Ground-state bootstrap of a double well coupled to a harmonic mode

On the whole of ℝ², with ħ = 1, H = ½(p_x² + p_y²) + V and
  V = 0.5(x² − 2)² + 0.5(y − x²)².
Bound the ground energy E₀ on both sides.

Bounds, including derived ones, are rounded outwards (lower ones down, upper ones up). Widths, growth factors and percentages come from the printed numbers, and keep two significant digits.

Expanded, V = x⁴ − x²y − 2x² + 0.5y² + 2. The ground state is invariant under x → −x. The partial derivatives of V are
  V_x = 4x³ − 2xy − 4x
  V_y = −x² + y
Stationarity, ⟨[H, O]⟩ = 0, gives
  O = xp_x: ⟨p_x²⟩ = 4⟨x⁴⟩ − 2⟨x²y⟩ − 4⟨x²⟩
  O = yp_y: ⟨p_y²⟩ = −⟨x²y⟩ + ⟨y²⟩
  O = p_y: −⟨x²⟩ + ⟨y⟩ = 0
So E₀ = ⟨ε⟩, with ε = 3x⁴ − 2.5x²y − 4x² + y² + 2.

Every state has ⟨O†O⟩ ≥ 0, and the ground state also has ⟨O†[H, O]⟩ ≥ 0, as O cannot lower its energy. For O = ∂_x + W, with a polynomial W, these are ⟨P⟩ ≥ 0 and ⟨N⟩ ≥ 0, where
  P = xV_x + W² − W_x, N = ½V_xx − 2WV_x + 0.5|∇W|², and likewise in the other variables.

From below:
  O = ∂_x + 0.2x: P₁ = 4x⁴ − 2x²y − 3.96x² − 0.2
  O = ∂_y + y − x²: P₂ = x⁴ − 3x²y + 2y² − 1
  ε − 0.5P₁ − 0.5P₂ = 0.5x⁴ − 2.02x² + 2.6
This equals 0.5 + vᵀGv, where the positive pivots of G's Gaussian elimination show that it is a sum of squares:
  v = (x², 1), G = [0.5, −1.01; −1.01, 2.1], pivots ≈ 0.50, 0.060
Hence E₀ ≥ 0.5.

From above:
  O = ∂_x + 1.9x: N₃ = −15.2x⁴ + 7.6x²y + 21.2x² − y − 0.195
  O = ∂_y + y: N₄ = 2x²y − 2y² + 1
  −ε − 0.198N₃ − 0.504N₄ − 0.2V_y = 0.0096x⁴ − 0.0128x²y + 0.0024x² + 0.008y² − 0.002y − 2.46539
This equals −2.48 + vᵀGv:
  v = (y, x², 1), G = [0.008, −0.0064, −0.001; −0.0064, 0.0096, 0.0012; −0.001, 0.0012, 0.01461], pivots ≈ 0.0080, 0.0045, 0.014
Hence E₀ ≤ 2.48.

From below:
  O = ∂_x − 0.85x − 0.435xy + 0.87x³: P₅ = 0.7569x⁶ − 0.7569x⁴y + 2.521x⁴ + 0.189225x²y² − 1.2605x²y − 5.8875x² + 0.435y + 0.85
  O = ∂_x − 0.83x − 0.43xy + 0.86x³: N₆ = −6.88x⁶ + 6.88x⁴y + 16.8482x⁴ − 1.72x²y² − 7.8694x²y − 2.68895x² + 0.09245y² − 0.6431y − 1.65555
  O = ∂_y − 0.8 + 0.97y − 0.64x²: P₇ = 0.4096x⁴ − 2.2416x²y + 1.024x² + 1.9409y² − 1.552y − 0.33
  O = ∂_y + 0.97y − 0.01x²: N₈ = −0.02x⁴ + 1.96x²y + 0.0002x² − 1.94y² + 0.97045
  ε − 0.637P₅ − 0.0701N₆ − 0.517P₇ − 0.0065N₈ − 0.582V_y = 0.0001427x⁶ − 0.0001427x⁴y + 0.00143098x⁴ + 0.000035675x²y² + 0.00075064x²y − 0.008576405x² + 0.002683955y² − 0.01162969y + 1.73890613
This equals 1.71 + 0.0001427(x³ − 0.5xy)² + vᵀGv:
  v = (y, x², 1), G = [0.002683955, 0.00037532, −0.005814845; 0.00037532, 0.00143098, −0.0042882025; −0.005814845, −0.0042882025, 0.02890613], pivots ≈ 0.0027, 0.0014, 0.0075
Hence E₀ ≥ 1.71.

Give weight 1 to x and weight 2 to y and each momentum. Both conditions, for all O up to a total weight, and stationarity, for products of two such O, form a semidefinite program in the moments. Its least and greatest ⟨H⟩ bound E₀, and its duals are checked exactly. The width between the bounds is relative to the zero-point energy, E₀ − min V ≈ 1.98.

constraints | free moments | lower | upper | width | seconds
⟨V⟩ with position moments only | 5 | 0 | none | — | 0.01
weight 2, without ⟨O†[H, O]⟩ ≥ 0 | 4 | 0.56 | none | — | 0.02
weight 2 (6 operators) | 4 | 0.56 | 2.46 | 0.96 | 0.04
weight 3 (10 operators) | 8 | 1.86 | 2.33 | 0.24 | 0.05
weight 4 (20 operators) | 13 | 1.9814 | 2.054 | 0.037 | 0.1
weight 5 (30 operators) | 22 | 1.98416 | 1.9865 | 0.0012 | 0.2
weight 6 (50 operators) | 29 | 1.9843524 | 1.9843579 | 2.8×10⁻⁶ | 0.7
weight 7 (70 operators) | 45 | 1.98435607 | 1.98435620 | 6.6×10⁻⁸ | 2

Trial states give E₀ ≤ 2.11 (Hartree product) and E₀ ≤ 1.98435616 (44 oscillator states a variable). The bootstrap's upper bound passes the first at weight 4.

With constraints left out at weight 5, each bound's distance from the opposite end of the best interval, [1.98435607, 1.98435616], grows by the factor in brackets:

restriction | lower | upper
momenta appear in no product | 1.73 (×1300) | 2.41 (×200)
no product of two momenta | 1.9801 (×22) | 2.081 (×45)
⟨O†[H, O]⟩ ≥ 0 only to weight 4, stationarity kept | 1.9814 (×15) | 2.054 (×32)
⟨O†O⟩ only to weight 4 | 1.98391 (×2.3) | 2.008 (×11)
no O of weight 5 acts on x | 1.9814 (×15) | 2.054 (×32)

The same constraints bound other means. The further columns are uncertified.

mean of | certified at weight 5 | a loose optimum at weight 2, without ⟨O†[H, O]⟩ ≥ 0 | Hartree product state
y | [1.1122, 1.1175] | 2.03 | 0.99
x² | [1.1122, 1.1175] | 2.030 | 0.99
y² | [1.956, 1.969] | 4.62 | 1.48
x²y² | [2.935, 2.962] | not fixed | 1.47
x⁴ | [2.112, 2.127] | 4.122 | 1.68
p_x² | [0.912, 0.923] | 0.12 | 0.80

The loose optimum has ⟨x⁴⟩/⟨x²⟩² = 1.00, as if |x| took a single value, while the true ratio is in [1.691, 1.720]. The covariance of x² and y² is in [0.734, 0.787], so they are correlated. A Gaussian with variances 0.16 and 0.5, centred at (−1.1, 1.4), gives E₀ ≤ 2.306, above the best upper bound by 16% of the zero-point energy.